Order of two Bloch levels at R in a tetragonal lattice with space group P4₂/mmc

A particle in the infinite continuum has H = −∇² + V, with

V = −0.2 C₁ − 0.2 C₂ − 0.2 C₃
C₁ = cos x + cos y
C₂ = cos x cos z − cos y cos z
C₃ = cos 2z

The coordinates are the phases bᵢ·r of the cell's reciprocal basis, so ∇² = ∂x² + ∂y² + 0.75∂z², with energies in units of ħ²b₁²/2m. Reciprocal vectors G = (h, j, l) have integer entries, and |G|² = h² + j² + 0.75l².

At Bloch vector k = (1/2, 0, 1/2), sector A is even under (x, y, z) → (x, −y, z) and (x, −y, −z), and odd under (−x, y, z). Sector B is even under (−x, y, z) and (x, −y, z), and odd under (x, −y, −z). Bound their lowest levels, E_A and E_B, and Δ = E_B − E_A.

Bounds are rounded outwards (lower ones down, upper ones up), and each term in a sum's upper bound is rounded up. Percentages, and bounds on Δ for this V, come from the printed numbers.

Term by term V ≥ −(0.2×2 + 0.2×2 + 0.2×1) = −1, and subdividing the cell proves V ≥ v = −0.601.

Sector A has symmetrized waves of kinetic energy 0.4375, 1.4375, 1.9375, …, of which seven are needed.

function | kinetic energy t | mean square
f₁ = sin(x/2) cos(z/2) | 0.4375 | 1/4
f₂ = sin(x/2) cos y cos(z/2) | 1.4375 | 1/8
f₃ = sin(x/2) cos(3z/2) | 1.9375 | 1/4
f₄ = sin(3x/2) cos(z/2) | 2.4375 | 1/4
f₅ = sin(x/2) cos y cos(3z/2) | 2.9375 | 1/8
f₆ = sin(3x/2) cos(3z/2) | 3.9375 | 1/4
f₇ = sin(x/2) cos(5z/2) | 4.9375 | 1/4

C₁f₁ = −(1/2) f₁ + f₂ + (1/2) f₄
C₂f₁ = −(1/4) f₁ − (1/2) f₂ − (1/4) f₃ + (1/4) f₄ − (1/2) f₅ + (1/4) f₆
C₃f₁ = (1/2) f₃ + (1/2) f₇
Vf₁ = 0.15 f₁ − 0.1 f₂ − 0.05 f₃ − 0.15 f₄ + 0.1 f₅ − 0.05 f₆ − 0.1 f₇

So f₁ has energy θ = 0.4375 + 0.15 = 0.5875, and squared couplings (after normalization) w₂ = 0.1²/2 = 0.005, w₃ = 0.05² = 0.0025, w₄ = 0.15² = 0.0225, w₅ = 0.1²/2 = 0.005, w₆ = 0.05² = 0.0025 and w₇ = 0.1² = 0.01. Orthogonal to f₁, H ≥ t + v ≥ 1.4375 − 0.601 = 0.8365. By the Schur complement, any E below 0.8365 with Σ w/(t + v − E) ≤ θ − E is a lower bound. At E = 0.543 the sum is 0.005/0.2935 + 0.0025/0.7935 + 0.0225/1.2935 + 0.005/1.7935 + 0.0025/2.7935 + 0.01/3.7935 ≤ 0.0171 + 0.0032 + 0.0174 + 0.0028 + 0.0009 + 0.0027 = 0.0441, and θ − E = 0.0445, so E_A ≥ 0.543. Temple's inequality, with variance Σw = 0.0475 and the second level at least 0.8365, gives 0.5875 − 0.0475/0.249 ≥ 0.396. V averages 0 in f₄, so f₁ + u f₄ has energy (0.5875 − 0.3 u + 2.4375 u²)/(1 + u²), and u = 0.081 gives E_A ≤ 0.576.

Sector B starts at t = 0.4375, 1.4375, 1.9375, …, of which seven are needed.

function | t | mean square
g₁ = cos(x/2) sin(z/2) | 0.4375 | 1/4
g₂ = cos(x/2) cos y sin(z/2) | 1.4375 | 1/8
g₃ = cos(x/2) sin(3z/2) | 1.9375 | 1/4
g₄ = cos(3x/2) sin(z/2) | 2.4375 | 1/4
g₅ = cos(x/2) cos y sin(3z/2) | 2.9375 | 1/8
g₆ = cos(3x/2) sin(3z/2) | 3.9375 | 1/4
g₇ = cos(x/2) sin(5z/2) | 4.9375 | 1/4

C₁g₁ = (1/2) g₁ + g₂ + (1/2) g₄
C₂g₁ = −(1/4) g₁ + (1/2) g₂ + (1/4) g₃ − (1/4) g₄ − (1/2) g₅ + (1/4) g₆
C₃g₁ = −(1/2) g₃ + (1/2) g₇
Vg₁ = −0.05 g₁ − 0.3 g₂ + 0.05 g₃ − 0.05 g₄ + 0.1 g₅ − 0.05 g₆ − 0.1 g₇

Here θ = 0.4375 − 0.05 = 0.3875, and w₂ = 0.3²/2 = 0.045, w₃ = 0.05² = 0.0025, w₄ = 0.05² = 0.0025, w₅ = 0.1²/2 = 0.005, w₆ = 0.05² = 0.0025 and w₇ = 0.1² = 0.01. E must stay below 1.4375 − 0.601 = 0.8365. At E = 0.294 the sum is 0.045/0.5425 + 0.0025/1.0425 + 0.0025/1.5425 + 0.005/2.0425 + 0.0025/3.0425 + 0.01/4.0425 ≤ 0.0830 + 0.0024 + 0.0017 + 0.0025 + 0.0009 + 0.0025 = 0.0930, and θ − E = 0.0935, so E_B ≥ 0.294. Temple's inequality, with variance Σw = 0.0675, gives 0.3875 − 0.0675/0.449 ≥ 0.237. V averages −0.05 in g₂, so g₁ + u g₂ has energy (0.3875 − 0.3 u + 0.69375 u²)/(1 + 0.5 u²), and u = 0.29 gives E_B ≤ 0.345.

So far −0.282 ≤ Δ ≤ −0.198, which already puts B lower. Now let P project on a sector's n functions of least kinetic energy, listed above or not. Ritz's upper bound ignores the rest. Schur's lower bound keeps the couplings to them, but lowers V to −0.601 among them. Aronszajn's lowers W = V + 0.601 ≥ 0 to WP(PWP)⁻¹PW, and also bounds the second level, which Temple's inequality needs.

sector | n | Ritz (upper) | Schur | Aronszajn | Temple | (upper − best lower)/splitting | time
A | 1 | 0.588 | 0.543 | 0.545 | 0.411 | 19% | 5 ms
A | 3 | 0.582 | 0.557 | 0.558 | 0.540 | 10% | 5 ms
A | 7 | 0.5662 | 0.5634 | 0.5634 | 0.5556 | 1.2% | 5 ms
A | 16 | 0.563827 | 0.563815 | 0.563816 | 0.563743 | 0.0048% | 6 ms
A | 37 | 0.56381711 | 0.56381672 | 0.56381672 | 0.56381167 | 0.00017% | 8 ms
B | 1 | 0.388 | 0.294 | 0.306 | 0.274 | 36% | 4 ms
B | 3 | 0.3417 | 0.3331 | 0.3334 | 0.3206 | 3.6% | 4 ms
B | 7 | 0.3372 | 0.3343 | 0.3343 | 0.3264 | 1.3% | 4 ms
B | 16 | 0.3346184 | 0.3346110 | 0.3346111 | 0.3345573 | 0.0032% | 5 ms
B | 37 | 0.33461173 | 0.33461136 | 0.33461136 | 0.33460684 | 0.00016% | 8 ms

Hence −0.22920575 ≤ Δ ≤ −0.22920499, and B is lower. Among all the levels at this k (uncertified), E_A is band 4 and E_B is band 2.

First-order perturbation theory gives Δ = −0.2. Second order gives 0.5875 − 0.005/1 − 0.0025/1.5 − 0.0225/2 − 0.005/2.5 − 0.0025/3.5 − 0.01/4.5 ≈ 0.5646468 for A, which is provably too high, by about 0.36% of |Δ|. For B it gives 0.3875 − 0.045/1 − 0.0025/1.5 − 0.0025/2 − 0.005/2.5 − 0.0025/3.5 − 0.01/4.5 ≈ 0.3346468, which is provably too high, by about 0.015% of |Δ|.

With λV in place of V, the two unrounded second-order sums predict Δ ≈ −0.2 λ − 0.03 λ².

λ | predicted | certified Δ
−1 | 0.170 | [0.172, 0.173]
0.25 | −0.0519 | [−0.0519, −0.0518]
0.5 | −0.108 | [−0.108, −0.107]
1 | −0.230 | [−0.230, −0.229]
2 | −0.520 | [−0.503, −0.502]
4 | −1.28 | [−1.07, −1.06]